Extinction rate of a population with infection and death by crowding

Each site of an infinite chain is empty (0) or holds a particle (1). Strings of adjacent sites change as follows:
1 → 0 at rate 1
10 → 11 and 01 → 11 at rate 0.5 each
111 → 101 at rate 1
Bound the gap α above the empty state: the supremum of the rates at which the mean particle number decays exponentially from every finite start.

Bounds are rounded outwards (lower ones down, upper ones up). The percentage width comes from the printed bounds.

Let [w] count the occurrences of a pattern w, with * for any site, and let a prime denote the expected rate of change. Empty sites can be eliminated, as in [10] = [1] − [11]. Then
[1]′ = −[11] − [111]
[11]′ = [1] − 3[11] + [1*1] − 3[111]
[1*1]′ = [11] − 2[1*1] − [111] + [1**1] − 0.5[1*11] − 0.5[11*1] − 2[1111]
[111]′ = [11] + [1*1] − 6[111] + 0.5[1*11] + 0.5[11*1] − 3[1111]

Lower bounds. These equations need not close. It is enough to find a combination F, at least a multiple of the particle number, with F′ ≤ −γF in every finite configuration; then α ≥ γ.
- F = [1] has F′ = −[11] − [111]. On the configurations 1, 11, 101, 111, 1001, 1011, 1101, 1111, −F′/F is 0, 0.50, 0, 1.00, 0, 0.33, 0.33, 1.25. In general −F′ = [11] + [111] ≥ 0, which does not show decay.
- F = 50[1] − 19[11] = 31[1] + 19[01] has F′ = −19[1] + 7[11] − 19[1*1] + 7[111]. On the configurations 1, 11, 101, 111, 1001, 1011, 1101, 1111, −F′/F is 0.38, 0.38, 0.57, 0.49, 0.38, 0.53, 0.53, 0.55. In general −F′ − 0.38F = 0.22[11] + 19[101] + 12[111] ≥ 0, so α ≥ 0.38.
- F = 50[1] − 21[11] − 10[1*1] + 6[111] = 25[1] + 15[01] + 10[001] + 4[011] has F′ = −21[1] + 9[11] + 5[1*1] − 13[111] − 10[1**1] + 8[1*11] + 8[11*1] + 2[1111]. On the configurations 1, 11, 101, 111, 1001, 1011, 1101, 1111, −F′/F is 0.42, 0.42, 0.41, 0.51, 0.52, 0.43, 0.43, 0.50. In general −F′ − 0.4F = 1.4[11] + 0.6[111] + [0010] + 8[0111] + 10[1001] + [1011] + 2[1101] ≥ 0, so α ≥ 0.4.

Upper bounds. Ending the process once its particles span more than 3 sites only speeds the decay. The shapes 1, 11, 101, 111 then have the generator G = [[−2,1,0,0], [2,−3,0,1], [2,0,−4,1], [0,2,2,−5]]. The vector f = (20, 26, 18, 20) has −Gf = (14, 18, 12, 12) ≤ 0.700f, so α ≤ 0.700. Widths 2, 4, 6, 9, 12 with f optimized give 1.00, 0.562, 0.474, 0.4462, 0.44199 (the last in 4 s).

An F with F′ ≥ −γF likewise gives α ≤ γ. Linear programs over the patterns up to each length, verified in integers, give:
length | α ≥ | α ≤ | seconds
1 | none | 2.00 | 0.1
2 | 0.381 | 0.764 | 0.2
3 | 0.420 | 0.565 | 0.2
4 | 0.4381 | 0.493 | 0.2
5 | 0.4406 | 0.465 | 0.3
6 | 0.44110 | 0.454 | 0.6
8 | 0.44123 | 0.4444 | 10

So 0.44123 ≤ α ≤ 0.44199, a width of 0.17% of the upper bound. Of the lengths tried, 2 is the first to prove exponential extinction.